9 particles with the Coulomb repulsion 1/r in a periodic 3D cell

9 identical classical particles lie in a periodic cell of volume 9, which is a 2 : 2 : 1 box. They and their images interact by v(r) = 1/r, in a uniform neutralizing background. Enclose e₀, the least value of the energy per particle e.

Bounds, including those on the frustration, are rounded outwards (lower ones down, upper ones up). Gaps come from the printed bounds.

The edges are 2.621, 2.621, 1.31, and the wave exp(2πik·x) with indices (n₁ n₂ n₃) has k² = q/6.868, where q = n₁² + n₂² + 4n₃². Take Ewald's split v = s + w with s = erfc(√π r)/r, and let a hat denote the Fourier transform. Then e = b + ½ Σ s(r) + ½ Σ m ŵ(k). The first sum is over a particle's partners and images, averaged over particles, and the second over k ≠ 0, with m = |Σ exp(2πik·x)|²/81. The constant is b = [−ŝ(0) − w(0)]/2 = −1.5. Both sums are nonnegative, and a particle's own images give 0.000779, so e₀ ≥ −1.4993.

A Bravais lattice fits if its reciprocal basis has integer indices with determinant ±9. The best found are:
basis | q | first three r (partners) | ½ Σ s | ½ Σ m ŵ | e, at most
(1 −1 −1) (0 3 0) (2 −1 1) | 6, 9, 9 | 0.977 (2), 1.06 (2), 1.09 (2) | 0.03328 | 0.03884 | −1.4278
(1 1 1) (0 3 0) (3 0 0) | 6, 9, 9 | 0.977 (4), 1.235 (6), 1.31 (4) | 0.03582 | 0.04014 | −1.4240
(1 −1 −1) (0 2 −1) (3 0 0) | 6, 8, 9 | 0.966 (2), 0.977 (2), 1.201 (2) | 0.0370 | 0.0412 | −1.4218
(1 0 1) (2 −1 −1) (0 3 0) | 5, 9, 9 | 0.932 (2), 0.977 (2), 1.09 (2) | 0.0441 | 0.0564 | −1.3995
The best of 304 numerical descents is lower by 0.0023. Its fractional coordinates are about (0 0 0), (0.22 0.75 0.42), (0.26 0.36 0.22), (0.39 0.04 0.8), (0.52 0.58 0.8), (0.64 0.26 0.22), (0.68 0.88 0.42), (0.9 0.62 0), (0.95 0.31 0.61). A particle's nearest partners average 0.89 at 0.97, 1.33 at 1.02, 2.67 at 1.04–1.05, 0.89 at 1.15, 1.78 at 1.17–1.18 and 1.78 at 1.20, and its verified energy gives e₀ ≤ −1.4301.

Following Delsarte and Yudin, move a function g(x) = Σ g_k cos(2πk·x)/9 from the first sum to the second. Both stay nonnegative if g lies below s summed over images and g_k ≥ −ŵ(k), and the bound rises by [g₀ − g(0)]/2. Linear programs find g, and Taylor bounds on boxes prove the inequality. Gaps are relative to the 0.0699 between b and the upper bound. Unused waves have g_k = 0, so their ½ Σ m ŵ is dropped, which is listed for the best trial on the same scale. The relaxed (dual) optimum can give an unused wave an impossible m ≤ −0.002, and the first with k² < 5.5 is named.
q up to | waves | lower bound | gap | dropped | violated | seconds
2 | 8 | −1.4852 | 79% | 53% | m(0 0 1) = −0.78 | 0.1
5 | 30 | −1.4732 | 62% | 49% | m(1 1 1) = −0.043 | 0.2
8 | 50 | −1.4611 | 44% | 16% | m(3 1 1) = −0.045 | 0.2
16 | 124 | −1.4427 | 18% | 0.15% | m(3 2 1) = −0.12 | 0.2
25 | 276 | −1.4422 | 17% | under 0.1% | m(5 2 0) = −0.0020 | 0.5
33 | 408 | −1.4422 | 17% | under 0.1% | – | 0.4
So −1.4422 ≤ e₀ ≤ −1.4301.

Some waves of the best certificate, with m averaged over those related by symmetry (uncertified; 0 means zero within the solvers' tolerance):
indices | number | q | k | ŵ | ŵ + g_k | m, relaxed | m, trial
(1 0 0) | 4 | 1 | 0.382 | 1.38 | 1.40 | 0 | 7×10⁻⁵
(1 1 0) | 4 | 2 | 0.540 | 0.438 | 0.436 | 0 | 2×10⁻⁵
(0 0 1) | 2 | 4 | 0.763 | 0.0877 | 0.0570 | 0 | 0.0045
(2 0 0) | 4 | 4 | 0.763 | 0.0877 | 0.0672 | 0 | 0.0047
(1 0 1) | 8 | 5 | 0.853 | 0.0444 | 0.0161 | 0 | 0.0061
(2 1 0) | 8 | 5 | 0.853 | 0.0444 | 0.0274 | 0 | 0.0054
(1 1 1) | 8 | 6 | 0.935 | 0.0234 | 0.00017 | 0 | 0.12
(2 0 1) | 8 | 8 | 1.079 | 0.00704 | 0 | 0.45 | 0.32
(2 2 0) | 4 | 8 | 1.079 | 0.00704 | 0 | 0.45 | 0.20
(2 1 1) | 16 | 9 | 1.145 | 0.00396 | 0 | 0.28 | 0.19
(3 0 0) | 4 | 9 | 1.145 | 0.00396 | 0 | 0.00032 | 0.21
(3 1 0) | 8 | 10 | 1.207 | 0.00226 | 0 | 0.28 | 0.27
(2 2 1) | 8 | 12 | 1.322 | 0.000753 | 0.0028 | 0 | 0.043
(2 1 2) | 16 | 21 | 1.749 | 7.01×10⁻⁶ | 0.00087 | 0 | 0.11
Over all waves, and from unrounded values, the trial's ½ Σ (ŵ + g_k) m is 40% of the gap, with 7% from (2 1 2), and its pairs' s − g is the rest.

The infinite bcc crystal has e = −1.4442. This cell provably frustrates it, by between 0.0020 and 0.015 per particle.